Hydrogen in a lens-shaped cavity and an electric field

Hard paraboloids keep an electron to r + z < 4 and r − z < 8, with H = −½∇² − 1/r + 0.05z, in atomic units. Enclose E, the lowest level with L_z = 1, in the 3D continuum.

Bounds are rounded outwards (lower ones down, upper ones up), as are the least and greatest ratios before they are added. Gaps come from the printed numbers.

The cavity runs from z = −4 to 2, so the free atom gives E ≥ −0.125 − 0.2.

With ξ = r + z, η = r − z and ψ = (x + iy) f(ξ)g(η), r(H − ε)ψ/ψ = α(ξ) + β(η) − 1, where
  αf = −ξf″ − 2f′ + (0.0125ξ² − ½εξ)f,
  βg = −ηg″ − 2g′ + (−0.0125η² − ½εη)g.
For positive f and g that vanish at the wall, min α + min β ≥ 1 proves E ≥ ε, and max α + max β ≤ 1 proves E ≤ ε, since (H − ε)ψ/ψ then has one sign (Barta). Put ξ = 4t in f and η = 8t in g, with derivatives in t from now on. When a quotient's numerator and denominator are expanded in t^j(1 − t)^(n − j), it is a weighted mean of the ratios of their coefficients.

At ε = 0.11:
  αf = −0.25t f″ − 0.5f′ − (0.22t − 0.2t²)f, and a finite α needs f″(1) = −2f′(1),
  f = (1 − t)(12 − 9t + 2t²) = 12 − 21t + 11t² − 2t³,
  α = (10.5 − 8.64t + 4.38t² − 2.24t³ + 0.4t⁴)/(12 − 9t + 2t²),
  with ratios 10.5/12 ≈ 0.8750, 33.36/39 ≈ 0.8554, 41.46/47 ≈ 0.8821, 22.6/25 ≈ 0.9040, 4.4/5 ≈ 0.8800.
  βg = −0.125t g″ − 0.25g′ − (0.44t + 0.8t²)g, and a finite β needs g″(1) = −2g′(1),
  g = (1 − t)(8 + 3t − 2t² − 4t⁴ + 2t⁵) = 8 − 5t − 5t² + 2t³ − 4t⁴ + 6t⁵ − 2t⁶,
  β = (1.25 + 1.48t − 5.72t² + 10.48t³ − 8.9t⁴ + 1.76t⁵ + 2.32t⁶ − 1.6t⁷)/(8 + 3t − 2t² − 4t⁴ + 2t⁵),
  with ratios 1.25/8 ≈ 0.1563, 10.23/59 ≈ 0.1734, 29.41/184 ≈ 0.1598, 47.83/315 ≈ 0.1518, 49.17/316 ≈ 0.1556, 29.19/183 ≈ 0.1595, 10.09/56 ≈ 0.1802, 1.07/7 ≈ 0.1529.
Since 0.855 + 0.151 > 1, E ≥ 0.11.

At ε = 0.14:
  αf = −0.25t f″ − 0.5f′ − (0.28t − 0.2t²)f,
  f = (1 − t)(12 − 9t + 2t²) = 12 − 21t + 11t² − 2t³,
  α = (10.5 − 9.36t + 4.92t² − 2.36t³ + 0.4t⁴)/(12 − 9t + 2t²),
  with ratios 10.5/12 ≈ 0.8750, 32.64/39 ≈ 0.8369, 39.84/47 ≈ 0.8477, 21.4/25 ≈ 0.8560, 4.1/5 ≈ 0.8200.
  βg = −0.125t g″ − 0.25g′ − (0.56t + 0.8t²)g,
  g = (1 − t)(21 + 11t − 2t² − 9t³ − 5t⁴ + 4t⁵) = 21 − 10t − 13t² − 7t³ + 4t⁴ + 9t⁵ − 4t⁶,
  β = (2.5 + 0.49t − 0.21t² + 5.07t³ − 14.36t⁴ + 10t⁵ + 1.76t⁶ − 3.2t⁷)/(21 + 11t − 2t² − 9t³ − 5t⁴ + 4t⁵),
  with ratios 2.5/21 ≈ 0.1190, 17.99/158 ≈ 0.1139, 55.23/505 ≈ 0.1094, 98.87/881 ≈ 0.1122, 101.12/894 ≈ 0.1131, 55.09/521 ≈ 0.1057, 18.35/160 ≈ 0.1147, 2.05/20 ≈ 0.1025.
Since 0.875 + 0.120 < 1, E ≤ 0.14.

Polynomials fitted to flatten α and β do better, and are checked exactly. Numerical solutions guide the fits and each ε. The ranges are taken at ε ≈ E, and gaps are relative to the rise 0.250 above the free level. Degree 2 gave no enclosure.
degree | range of α | range of β | lower | upper | relative gap | seconds
3 | 0.015 | 0.099 | 0.088 | 0.148 | 0.24 | 0.2
4 | 0.015 | 0.088 | 0.101 | 0.152 | 0.20 | 0.2
6 | 7.5e-6 | 8.4e-4 | 0.12460 | 0.12499 | 0.0016 | 0.1
8 | 4.6e-7 | 3.0e-5 | 0.124794 | 0.124809 | 6.0e-5 | 0.2
11 | 7.4e-11 | 2.6e-8 | 0.124801196 | 0.124801209 | 5.2e-8 | 0.2
α and β approach the separation constants 0.8634 and 0.1366 (uncertified).

Varying the coefficient of z:
coefficient of z | lower | upper
−0.05 | 0.22733 | 0.22734
0 | 0.17920 | 0.17921
0.05 | 0.12480 | 0.12481
0.1 | 0.06422 | 0.06423
E is concave in that coefficient, so at 0.05 the chords give −1.22 ≤ ⟨z⟩ ≤ −1.08.